Ground state of 3 logarithmic charges on the half-line x > −2 beside 2 fixed charges

3 classical unit charges move on the half-line x > −2, with the pair energy −ln|x − x′|. Each also has the energy U(x) = x − 3 ln|x + 2| − 5 ln|x|, from a uniform field, a charge 3 fixed at −2 and a charge 5 fixed at 0. Find the lowest energy E₀, and how many charges lie on each side of 0.

Bounds, including the cost of any other n, are rounded outwards (lower ones down, upper ones up). Gaps come from the printed bounds.

With the order fixed, and the number n of charges left of 0, every term is convex, so the energy lies above its tangent plane and a stationary point is that sector's minimum. Following Stieltjes, let y = Π(x − x_i). The force on x_i from the other mobile charges is y″/(2y′), and must equal U′ = 1 − 3/(x + 2) − 5/x. So (x² + 2x)y″ + (−2x² + 12x + 20)y′ vanishes at all 3 zeros of y, and is a multiple of y. The leading power fixes the factor as −6x + λ, with λ still free.

Moving −6xy to the left leaves a tridiagonal eigenvalue problem for λ:
1 ↦ 6x
x ↦ 4x² + 12x + 20
x² ↦ 2x³ + 26x² + 44x
x³ ↦ 42x³ + 72x²
The leading minors of λ minus this matrix, by the three-term recursion, are
λ
λ² − 12λ − 120
λ³ − 38λ² + 16λ + 3120
λ⁴ − 80λ³ + 1468λ² + 4176λ − 113760

The last has 4 real roots. Each gives a y with a different n, as isolating its zeros in interval arithmetic shows, so every sector is covered. Σx and E use the unrounded zeros.
λ | Σx | zeros | n | E, at least
−8.217 | 25.109 | 4.896, 8.03, 12.183 | 0 | −30.967155
9.648 | 16.176 | −1.379, 6.608, 10.947 | 1 | −25.6061
28.872 | 6.564 | −1.545, −1.105, 9.214 | 2 | −15.6591
49.697 | −3.848 | −1.642, −1.306, −0.901 | 3 | −0.9536
Each sector attains its E, so −30.967155 ≤ E₀ ≤ −30.967154, with n = 0. Any other n costs at least 5.3 more. For n = 0, y ≈ x³ − 25.11x² + 196.8x − 479.0.

Cluster bounds, for comparison. Averaging over all subsets of m charges, E is 6/(m(m − 1)) times the mean energy of a subset in the weaker field tU, with t = (m − 1)/2. The same equation gives a subset's minimum. The last column is the gap per pair, relative to the unit coupling.
m | t | best positions | minimum | factor | lower bound | gap
2 | 1/2 | 5.384, 11.354 | −10.58695 | 3 | −31.761 | 26%